Saturation field of competing exchange on the kagome lattice with bonds across the hexagons, J = (1, −1)

Spins 1/2 sit on the infinite kagome lattice with bonds across the hexagons. Its 2D cell has three sites (A1 to A3), and A2(0,1) is A2 shifted by (0,1) cells. Each cell's nine bonds form two symmetry classes:
class 1, J₁ = 1: A1–A2, A1–A2(0,1), A1–A3, A1–A3(−1,1), A2–A3, A2–A3(−1,0) (making a connected net)
class 2, J₂ = −1: A1–A1(1,0), A2–A2(1,−1), A3–A3(0,1) (diameters of the hexagons, making chains)
H = Σ J Sᵢ·Sⱼ − h Σ Sᶻᵢ counts each bond once, with ħ = 1. Bound h*, the least h at which the fully polarized state is a ground state.

Bounds are rounded outwards (lower ones down, upper ones up), and a tiny safety margin can shift even round values. Gaps come from the printed bounds.

Let p₁, p₂ average the singlet projector Π = 1/4 − S·S by class, and n average ν = 1/2 − Sᶻ. A cell's energy exceeds the polarized state's by −6p₁ + 3p₂ + 3hn. Since 0 ≤ Πᵢⱼ ≤ νᵢ + νⱼ, and the antiferromagnetic couplings sum to 4 at A1, h* ≤ 4.

Give a magnon, or one flipped spin, the amplitudes u = −1, 0, 1 on A1, A2, A3 in every cell. A bond's Π is then (Δu)²/2, and by class Σ(Δu)² is 4 × 1² + 2 × 2² = 12 and 0. So h* ≥ 12/(2 × 2) = 3.

A search for compact bound states of two, three or four magnons found none that beats one magnon.

Spread the coefficients of −6p₁ + 3p₂ + 3hn over a cluster to make an operator W, perhaps with added terms whose weights cancel over equivalent places. If W ≥ 0, then summing its symmetry copies shows that no state lies below the polarized one, so h* ≤ h. Here is one of 10 clusters tried with tuned weights, the best trade-off of bound and simplicity in its size range:
I, a class-1 bond with three of its nine neighbours: A1, A2, A3, A1(1,0), A2(1,−1)
The table has the best h at which a search by Newton's method certified each, to 0.001, with the number of free weights in brackets.
cluster | sites | equal weights | tuned weights | added pair terms | added three-site terms | gap relative to 3.000 | seconds
I | 5 | 4.712 | 3.001 (3) | 3.001 (5) | 3.001 (6) | 0.033% | 0.2

At h = 3.01, number the sites of I from 1 to 5 and share out these weights evenly:
Π, class 1, total −6: −2 over 1–2; −4 over 1–3, 2–3
Π, class 2, total 3: 3 over 1–4, 2–5
ν, total 9.03: 6.03 over 1, 2; 3 over 3; 0 over 4, 5
With 1 to 5 flipped spins, W's lowest levels are 0.0037, 0.17, 0.62, 3.2, 9.0. Interval Cholesky factorization proves W ≥ 0.0037 outside the polarized state, where it vanishes, so h* ≤ 3.01. The table's 3.001 comes from a separate certificate at that h, with the weights tuned to seven decimals.

The best upper bound is the table's entry for I with tuned weights, whose certificate isn't printed. So 3.000 ≤ h* ≤ 3.001. The two sides are only 0.001 apart.